Free energy of a spin-1/2 Heisenberg cluster of seven sites

Quantum spins a, b, c, d, e, f, g of size 1/2 have H = ΣJ S·S′ = 3 (a·d + a·e) + b·c + b·d + b·e + b·f + b·g. With ħ and Boltzmann's constant 1, bound F = −T ln Z at T = 1.

Bounds are rounded outwards (lower ones down, upper ones up), and the gaps between them come from the printed numbers.

There are 2⁷ = 128 states. With X = S(S + 1) = 3/4, the means mₙ of Hⁿ over them are m₁ = 0, m₂ = ΣJ²XX′/3 = (2×9×(3/4)² + 5×(3/4)²)/3 = 69/16 and, with no triangles, m₃ = −ΣJ³XX′/6 = −(2×27×(3/4)² + 5×(3/4)²)/6 = −177/32. Exact integer traces give the next ones as 11313/256, −31155/256, 2658117/4096, −19893951/8192.

Adding angular momenta, 3 a·(d + e) ≥ −3 and b·(c + d + e + f + g) ≥ −7/4, so H ≥ −19/4. Parallel spins give the ceiling 11/4.

Z/128 is the mean over the spectrum of φ(x) = exp(−x), whose derivatives alternate in sign. A Gauss, Radau or Lobatto rule replaces the spectrum by a few weighted nodes with the same first K moments. It fixes none, one or both of those two ends as nodes, and the others are the roots of an orthogonal polynomial. By Hermite's remainder it overestimates Z if it has a node at −19/4, and otherwise underestimates it.
K = 2: Radau gives (69/430) φ(−19/4) + (361/430) φ(69/76) ≈ 18.55 + 0.34, so F ≥ −7.791.
   Radau gives (121/190) φ(−69/44) + (69/190) φ(11/4) ≈ 3.056 + 0.023, so F ≤ −5.976.
K = 3: Lobatto gives 0.1013 φ(−19/4) + 0.6413 φ(−99/280) + 0.2574 φ(11/4) ≈ 11.71 + 0.91 + 0.02, so F ≥ −7.389.
   Gauss, from the roots of 368x² + 472x − 1587, gives 0.35247 φ(−2.8147) + 0.6475 φ(1.532) ≈ 5.882 + 0.140, so F ≤ −6.647.
K = 4: Radau, from the roots of 35792x² − 14080x − 99891, gives 0.07031 φ(−19/4) + 0.4199 φ(−1.485) + 0.5098 φ(1.879) ≈ 8.13 + 1.85 + 0.08, so F ≥ −7.161.
   Radau, from the roots of 688x² + 2080x − 1089, gives 0.227114 φ(−3.47832) + 0.5819 φ(0.4551) + (313/1639) φ(11/4) ≈ 7.360 + 0.369 + 0.012, so F ≤ −6.898.
K = 5: Lobatto, from the roots of 12144x² + 16880x − 26235, gives 0.05271 φ(−19/4) + 0.2806 φ(−2.321) + 0.5122 φ(0.9308) + 0.1545 φ(11/4) ≈ 6.092 + 2.858 + 0.202 + 0.010, so F ≥ −7.068.
   Gauss, from the roots of x³ + 2.2252x² − 7.3932x − 4.0651, gives 0.16116 φ(−3.8657) + 0.44418 φ(−0.4929) + 0.39466 φ(2.133) ≈ 7.693 + 0.727 + 0.047, so F ≤ −6.988.
K = 6: Radau, from the roots of x³ + 0.35061x² − 6.6557x + 1.1668, gives 0.042908 φ(−19/4) + 0.20788 φ(−2.8394) + 0.4394 φ(0.1778) + 0.3098 φ(2.311) ≈ 4.959 + 3.556 + 0.368 + 0.031, so F ≥ −7.040.
   Radau, from the roots of x³ + 4.2722x² − 1.2048x − 7.3051, gives 0.11737 φ(−4.1365) + 0.30987 φ(−1.3985) + 0.44125 φ(1.263) + 0.13151 φ(11/4) ≈ 7.345 + 1.255 + 0.125 + 0.008, so F ≤ −7.019.

Twenty traces took <0.01 s. Gaps are relative to −T ln 128 − F, which is 2.18 at the last row's midpoint, and K = 11 is skipped.
K | F ≥ | F ≤ | gap
6 | −7.040 | −7.019 | 0.96%
7 | −7.0333 | −7.0286 | 0.22%
8 | −7.03105 | −7.03014 | 0.042%
9 | −7.03055 | −7.03039 | 0.0073%
10 | −7.030493 | −7.030466 | 0.0012%
12 | −7.03047790 | −7.03047738 | 2.4×10⁻⁵%
For the lower bound at K = 6, the bond-by-bond floor −33/4 gives −7.139, and the floor −4.65 from a certified diagonalization gives −7.038.

The susceptibility has χT = tr M²e^(−H/T)/Z, with M = ΣSᶻ. The same rules bound that trace, on the spectrum weighted by M², and it is divided by the opposite bound on Z. The mean of M² over all states is ΣX/3 = 7/4, that of M²H is (2/9)ΣJXX′ = 11/8, and higher powers of H give 491/64, 73/16, 62471/1024, −76279/2048. With K = 12:
T | F ≥ | F ≤ | χT ≥ | χT ≤
4 | −19.994 | −19.993 | 1.420 | 1.421
2 | −10.903 | −10.902 | 1.161 | 1.162
1 | −7.031 | −7.030 | 0.916 | 0.917
1/2 | −5.584 | −5.583 | 0.908 | 0.910
1/4 | −5.045 | −5.037 | 1.06 | 1.12